Freezing one spin at a time: a lower bound for a 12-site piece of the triangular lattice in the Hubbard model

The sites, with one orbital each, lie on a triangular grid:

   1
 2   3           4
   5   6   7   8   9
    10  11  12

The 20 nearest-neighbour bonds are 1–2–3, 5–6–7–8–9, 10–11–12, 1–3, 2–5, 3–5, 3–6, 4–8, 4–9, 5–10, 6–10, 6–11, 7–11, 7–12 and 8–12. The Hamiltonian is H = −Σ tᵢⱼhᵢⱼ + U Σ nᵢ↑nᵢ↓, where hᵢⱼ = Σσ (c†ᵢσ cⱼσ + h.c.) hops along a bond. The hopping tᵢⱼ is 1.5 on 6–11, and 1 on the other bonds, with U = 3.

We bound E₀, the lowest energy of this finite lattice model with six electrons, from below using only 12×12 matrices.

Bounds are rounded outwards (lower ones down, upper ones up), unless marked “about”. Gaps and percentages come from the printed numbers.

The one-electron levels are −3.900, −2.717, −1.949, −0.950, 0.178, 0.371, 1 (three times), 1.709, 1.975 and 2.283, so six free electrons close a shell below a gap of 0.999. Minimizing the one-body part and the interaction separately gives about −17.13. From above, the best determinant found gives −14.790 and a Lanczos vector of spin 0 over 48,400 determinants gives E₀ ≤ −15.325, a correlation energy of 0.535.

Every multiplet has a state with three electrons of each spin. Write H = H↑ + H↓, where H↑ has the up spins' one-body terms and half of the interaction. The down electrons don't move in H↑ (a Falicov–Kimball model), so its minimum is found by freezing them on three sites, raising those by 1.5, and filling the lowest three levels. H↓ has the same minimum. There are 220 patterns, in 175 symmetry classes, and all were bounded in interval arithmetic in <0.01 s. These are the lowest eight and the highest two. A bond is cut if just one of its ends holds a frozen electron.

frozen on | equivalent patterns | bonds cut | moving electrons there | energy ≥
{1, 10, 12} | 1 | 8 | 0.26 | −8.0159
{5, 10, 12} | 1 | 8 | 0.29 | −7.9552
{1, 4, 10} | 2 | 7 | 0.29 | −7.9386
{1, 7, 10} | 1 | 9 | 0.31 | −7.9316
{1, 2, 10} | 1 | 6 | 0.28 | −7.9287
{1, 5, 10} | 1 | 7 | 0.32 | −7.9254
{7, 10, 12} | 1 | 8 | 0.32 | −7.9198
{4, 10, 12} | 2 | 8 | 0.32 | −7.9193
{3, 8, 11} | 1 | 12 | 0.58 | −7.4278
{6, 8, 11} | 1 | 11 | 0.62 | −7.3825

With {1, 10, 12} frozen, the filled levels are −3.691, −2.515 and −1.809, and the next is −0.388. Before rounding, the filled levels add up to the table's first energy, so E₀ ≥ 2×(−8.0159) = −16.0318. That closes 61% of the distance from −17.13 to the upper bound and leaves 132% of the correlation energy.

Nothing yet makes the frozen and the moving electrons share one density, as the two spins do at Sᶻ = 0 in any multiplet. Adding Σ wᵢ(nᵢ↑ − nᵢ↓) to H↑ and subtracting it from H↓ leaves H unchanged, and keeps the halves mirror images. A moving electron now pays wᵢ and a frozen one −wᵢ. The table gives mean densities per spin and site for the pattern above, each rounded on its own, and tuned values of w, with w₁ = 0.

equivalent sites | frozen | moving | trial state | w
1 | 1 | 0.08 | 0.21 | 0
2 | 0 | 0.29 | 0.27 | 0.14
3 | 0 | 0.31 | 0.28 | 0.18
4, 9 | 0 | 0.28 | 0.25 | 0.05
5 | 0 | 0.26 | 0.23 | 0.1
6 | 0 | 0.32 | 0.28 | 0.18
7 | 0 | 0.26 | 0.23 | 0.1
8 | 0 | 0.38 | 0.33 | 0.23
10 | 1 | 0.08 | 0.19 | 0.01
11 | 0 | 0.35 | 0.29 | 0.19
12 | 1 | 0.10 | 0.19 | 0

lowest patterns now | bonds cut | filled levels' sum ≥ | Σw over the pattern | energy ≥
{3, 8, 11} | 12 | −7.1230 | 0.6 | −7.7230
{4, 9, 11} | 6 | −7.4329 | 0.29 | −7.7229
{3, 6, 8} | 11 | −7.1292 | 0.59 | −7.7192
{5, 7, 8} | 10 | −7.2884 | 0.43 | −7.7184
{4, 5, 9} | 6 | −7.5155 | 0.2 | −7.7155
{3, 6, 7} | 9 | −7.2550 | 0.46 | −7.7150

So E₀ ≥ 2×(−7.7230) = −15.4460, and the gap shrinks by 83%, to 23% of the correlation energy. For other U and electron numbers N the same steps give:

U | N | a lowest pattern at w = 0 | bonds cut | E₀ ≥ | with tuned w | E₀ ≤ (determinant)
−4 | 6 | {3, 8, 11} | 12 | −22.577 | −22.025 | −20.551
0.5 | 6 | {1, 10, 12} | 8 | −16.889 | −16.774 | −16.737
2 | 6 | {1, 10, 12} | 8 | −16.318 | −15.881 | −15.564
4 | 6 | {1, 10, 12} | 8 | −15.798 | −15.104 | −14.020
8 | 6 | {1, 10, 12} | 8 | −15.180 | −14.456 | −11.525
16 | 6 | {1, 4, 9} | 4 | −14.751 | −14.027 | −9.464
3 | 2 | {4} | 2 | −7.793 | −7.500 | −7.395
3 | 4 | {4, 9} | 2 | −13.045 | −12.468 | −12.114
3 | 8 | {1, 5, 7, 10} | 11 | −16.298 | −16.119 | −15.017
3 | 10 | {2, 3, 4, 7, 10} | 14 | −14.781 | −14.503 | −12.735
3 | 12 | {2, 3, 4, 7, 8, 11} | 13 | −11.902 | −11.266 | −9.136